Ising model on the spinel cation lattice: how to share the energy among clusters

The infinite spinel cation lattice has sites (1,1,−3), (3,−1,−1) of type A and (0,0,0), (2,2,0), (2,0,2), (0,2,2) of type B, repeated with periods (4,4,0), (4,0,4) and (0,4,4), with metric R² = x² + y² + z². Each site has a spin σ = ±1, and H = Σ J σᵢσⱼ, counting each pair once, with couplings labelled by symmetry class.

class | R² | example | pairs per site
1 | 8 | (0,0,0) to (2,2,0), B–B | 2
2 | 11 | (−3,1,1) to (0,0,0), A–B | 4
3 | 12 | (−1,3,−1) to (−3,1,1), A–A | 2/3

Bound the ground-state energy per site, E₀, for (J₁, J₂, J₃) = (3, 1, 1), (10, −7, −1) and (6, 5, 2).

With spatial averages C = ⟨σᵢσⱼ⟩, the energy per site is E = 2J₁C₁ + 4J₂C₂ + (2/3)J₃C₃. If a cluster's energy ε averages to E over its symmetry images, then E₀ ≥ min ε. Equal shares divide each coefficient by the number of such terms in the cluster. Optimized shares, from a linear program, move weight between terms that are congruent under the lattice's symmetries. Consistent marginals also allow differences of congruent products that are not in H, which average to zero too. Every bound is checked exactly on all states. The clusters need not be nested, and a site's letter also stands for its value.

sites | cluster | terms in C₁, C₂, C₃ | states up to symmetry
5 | a (1,1,−3), b (3,−1,−1), c (−1,3,−1), d (0,0,0), e (2,2,0) | 1, 6, 2 | 18
8 | a (−2,0,−2), b (−4,2,−2), c (−1,3,−1), d (0,0,0), e (−4,4,0), f (−3,1,1), g (0,2,2), k (−2,4,2) | 6, 12, 1 | 42
10 | a (1,1,−3), b (0,−2,−2), c (4,2,−2), d (3,−1,−1), e (0,0,0), f (2,2,0), g (1,−3,1), k (5,1,1), l (4,−2,2), m (2,0,2) | 6, 18, 3 | 240
14 | a (1,1,−3), b (3,−1,−1), c (−1,3,−1), d (0,0,0), e (2,2,0), f (1,−3,1), g (−3,1,1), k (5,1,1), l (1,5,1), m (2,0,2), o (0,2,2), p (−1,−1,3), r (3,3,3), s (1,1,5) | 6, 24, 12 | 996

The 5-site cluster can be checked by hand. The table below lists its states up to symmetry and a flip of all spins, with their sums of the terms in C₁, C₂, C₃, and their energies.
For (3, 1, 1), equal shares for (C₁, C₂, C₃) are (6, 2/3, 1/3), which gives ε₁ ≥ −20/3.
For (10, −7, −1), equal shares are (20, −14/3, −1/3), which gives ε₂ ≥ −62/3.
For (6, 5, 2), equal shares are (12, 10/3, 2/3), which gives ε₃ ≥ −40/3.

abcde | sums of its terms | 3ε₁ | 3ε₂ | 3ε₃
+++++ | 1, 6, 2 | 32 | −26 | 100
++++− | −1, 0, 2 | −16 | −62 | −32
+++−− | 1, −6, 2 | 8 | 142 | −20
++−++ | 1, 2, 0 | 22 | 32 | 56
++−+− | −1, 0, 0 | −18 | −60 | −36
++−−− | 1, −2, 0 | 14 | 88 | 16
+−−++ | 1, −2, −2 | 12 | 90 | 12
+−−+− | −1, 0, −2 | −20 | −58 | −40
+−−−− | 1, 2, −2 | 20 | 34 | 52

For (3, 1, 1), take σ = −1 only at (3,3,−5), (1,1,−3), (6,0,−2), (2,4,−2), (0,6,−2), (3,−1,−1), (7,3,−1), (0,−8,0), (−2,−2,0), (6,−2,0), (0,0,0), (4,4,0), (6,6,0), (0,8,0), (5,9,1), (0,−6,2), (4,−2,2), (−6,0,2), (0,2,2), (−2,4,2), (3,−5,3), (−1,−1,3), (3,3,3), (4,0,4), (1,1,5), (0,−2,6), (2,0,10), with periods (4,4,8), (−4,8,4), (8,8,−8) (54-site cell). Its moments (C₁, C₂, C₃) are (−1/3, −2/9, 0), so E₀ ≤ −26/9. The table gives a lowest state of each cluster under equal shares, and its lower bounds. Gaps, in brackets, are relative to the ordering energy (a uniformly random configuration’s energy minus this one’s), 26/9. Consistent marginals gain nothing over optimized shares on these clusters. An entry “same” repeats the bound to its left.

sites | lowest state | equal | optimized
5 | +−−+− | −20/3 (131%) | same
8 | +−+−+−+− | −20/3 (131%) | same
10 | +++−−−++−+ | −14/3 (62%) | −28/9 (7.7%)
14 | +++−−++++++−−− | −28/9 (7.7%) | same

So −28/9 ≤ E₀ ≤ −26/9. On 10 sites equal shares pick +++−−−++−+, which, averaged over the cluster's symmetries, gives ⟨ef⟩ = −1/3 but ⟨be⟩ = −1, although these are congruent.

For (10, −7, −1), take σ = −1 only where x − y − z ≡ 4 mod 8 (6-site cell). Its moments are (0, 1/2, 1), so E₀ ≤ −44/3. Gaps, in brackets, are relative to the ordering energy, 44/3. Consistent marginals gain nothing over optimized shares on these clusters.

sites | lowest state | equal | optimized
5 | ++++− | −62/3 (41%) | same
8 | +−+−+++− | −62/3 (41%) | same
10 | +++++++++− | −58/3 (32%) | −50/3 (14%)
14 | +++++++++−−−−− | −146/9 (11%) | same

So −146/9 ≤ E₀ ≤ −44/3.

For (6, 5, 2), take σ = −1 only at (0,−2,−10), (−2,4,−6), (−4,0,−4), (−2,2,−4), (1,1,−3), (−4,2,−2), (2,4,−2), (0,6,−2), (3,−1,−1), (2,−6,0), (−10,−2,0), (−2,−2,0), (−8,0,0), (0,0,0), (−4,4,0), (4,4,0), (−2,6,0), (5,1,1), (−7,5,1), (−6,0,2), (0,2,2), (7,−1,3), (−5,3,3), (2,−2,4), (4,0,4), (0,4,4), (5,5,5), (0,−2,6), (−2,0,6), (4,2,6), (2,4,6), (7,3,7), (2,2,8), (2,0,10), (0,2,10), (0,4,12), with periods (4,8,−4), (−4,8,4), (8,0,16) (72-site cell). Its moments are (−2/9, −1/3, 1/3), so E₀ ≤ −80/9. Gaps, in brackets, are relative to the ordering energy, 80/9. Consistent marginals gain nothing over optimized shares on these clusters.

sites | lowest state | equal | optimized
5 | +−−+− | −40/3 (50%) | same
8 | +−+−+−+− | −40/3 (50%) | same
10 | +−−++−++−− | −12 (35%) | −92/9 (15%)
14 | +++−−++++++−−− | −92/9 (15%) | same

So −92/9 ≤ E₀ ≤ −80/9. On 10 sites equal shares pick +−−++−++−−, which gives ⟨bd⟩ = −1 but ⟨ae⟩ = −1/3.

The linear programs for the two largest clusters took 0.1 s on 10 sites and 0.4 s on 14 sites.